The transverse-field Ising model on a 13-site fragment of the triangular lattice, at Γ = 4

With Pauli matrices on 13 sites, H = C − Γ Σ Xᵢ and C = Σ J ZᵢZⱼ over 18 bonds:
J = 2 on 1–4, 2–5, 3–4, 5–6, 8–9, 9–12, 10–11, 10–13
J = 1 on 4–5, 4–7, 5–7, 7–9, 7–10, 9–10
J = −1 on 1–3, 2–6, 8–12, 11–13
Bound the lowest energy E₀.

Bounds are rounded outwards (lower ones down, upper ones up), and the values g(b) are rounded down before they are summed. Errors come from the printed bounds.

C is least, −22, in 18 configurations, such as {1,3,5,8,10,12} down, which frustrates 4–7, 7–9. So −22 − 13×4 = −74 ≤ E₀ ≤ −52, the energy with every X = 1. Give each site half of its bonds' energy, of size at most ½Σ|J|. Xᵢ anticommutes with that, so E₀ ≥ −8×√(4² + 1.5²) − √(4² + 2²) − 4×√(4² + 3²) ≥ −58.649.

No off-diagonal element is positive, so E₀ ≥ min Hψ/ψ over configurations, for any ψ > 0 (Barta). Take ψ = r^(C/2) with r = 0.8875. If flipping site i raises C by 2bᵢ, then Hψ/ψ = Σ g(bᵢ) with g(b) = −b/2 − 4×0.8875ᵇ, which is at least −4.955 at b = 6, −4.482 at 4, −4.297 at 3, −4.151 at 2, −4.05 at 1, −4 at 0, −4.008 at −1, −4.079 at −2, −4.223 at −3, −4.448 at −4, −5.186 at −6. The worst configuration at 8 of the 20 values of C:
C | configurations | down spins of the worst | Hψ/ψ
−22 | 18 | {1,3,5,8,10,12} | 2g(6) + 2g(4) + 8g(3) + g(0) ≥ −57.25
−18 | 12 | {1,3,5,7,9,10} | g(6) + g(4) + 8g(3) + 2g(2) + g(−2) ≥ −56.194
−16 | 144 | {1,3,5,8,10} | 2g(6) + g(4) + 6g(3) + g(1) + 2g(0) + g(−3) ≥ −56.447
−8 | 448 | {2,4,9} | 2g(6) + 4g(3) + g(1) + 2g(0) + 2g(−1) + g(−3) + g(−4) ≥ −55.835
−2 | 984 | {1,3,5} | g(6) + g(4) + 4g(3) + 4g(−1) + g(−2) + 2g(−6) ≥ −57.108
0 | 864 | {1,2,3,6,8} | 4g(3) + 2g(2) + g(1) + 2g(−1) + g(−2) + g(−3) + g(−4) + g(−6) ≥ −55.492
6 | 768 | {4} | g(6) + 2g(3) + 6g(−1) + g(−2) + g(−4) + 2g(−6) ≥ −56.496
18 | 2 | {} | 8g(−1) + g(−4) + 4g(−6) ≥ −57.256
The other 12 values of C give at least −56.799, so Barta's bound is E₀ ≥ −57.256.

The eigenvector certifies −54.97271 ≤ E₀ ≤ −54.97270. It has mean X ≈ 0.94, and weight ≈ 0.030 on the 18 minima of C. Optimized Barta and Rayleigh bounds, with sizes counted after symmetry, and errors from that upper end relative to the 2.9727 that it gains below −52:
  log ψ ∝ C (1 parameter): −57.244 (76%) and −54.948 (0.83%)
  a weight per bond (4 parameters): −55.716 (25%) and −54.956 (0.56%)
  + ZᵢZⱼ at distance 2 (7 parameters): −55.194 (7.4%) and −54.9715 (0.040%)
  + all ZᵢZⱼ (10 parameters): −55.159 (6.3%) and −54.9723 (0.013%)
  + any function of each bᵢ (15 parameters): −55.019 (1.6%) and −54.9726 (<0.01%)
Minimizing ⟨H⟩ subject only to ⟨O†O⟩ ≥ 0 needs no enumeration. It gives −55.070 (3.3%; 33 moments) with O spanned by 1 and single Paulis, −55.070 (3.3%; 70 moments) with bond ZZ too and −54.9731 (0.013%; 363 moments, 0.4 s) with all bond strings.

The two simple lower bounds at other fields, each retuned, with wC shared out among the sites and the rest bounded by C's minimum:
Γ | w | anticommutation ≥ | r | Barta ≥ | E₀ ≤
0.25 | 0.2 | −23.80 | 0.555 | −22.66 | −22.35
1 | 0.8 | −29.19 | 0.716 | −26.74 | −24.86
3 | 1 | −47.41 | 0.8574 | −45.76 | −43.09
10 | 1 | −132.86 | 0.9515 | −132.19 | −131.10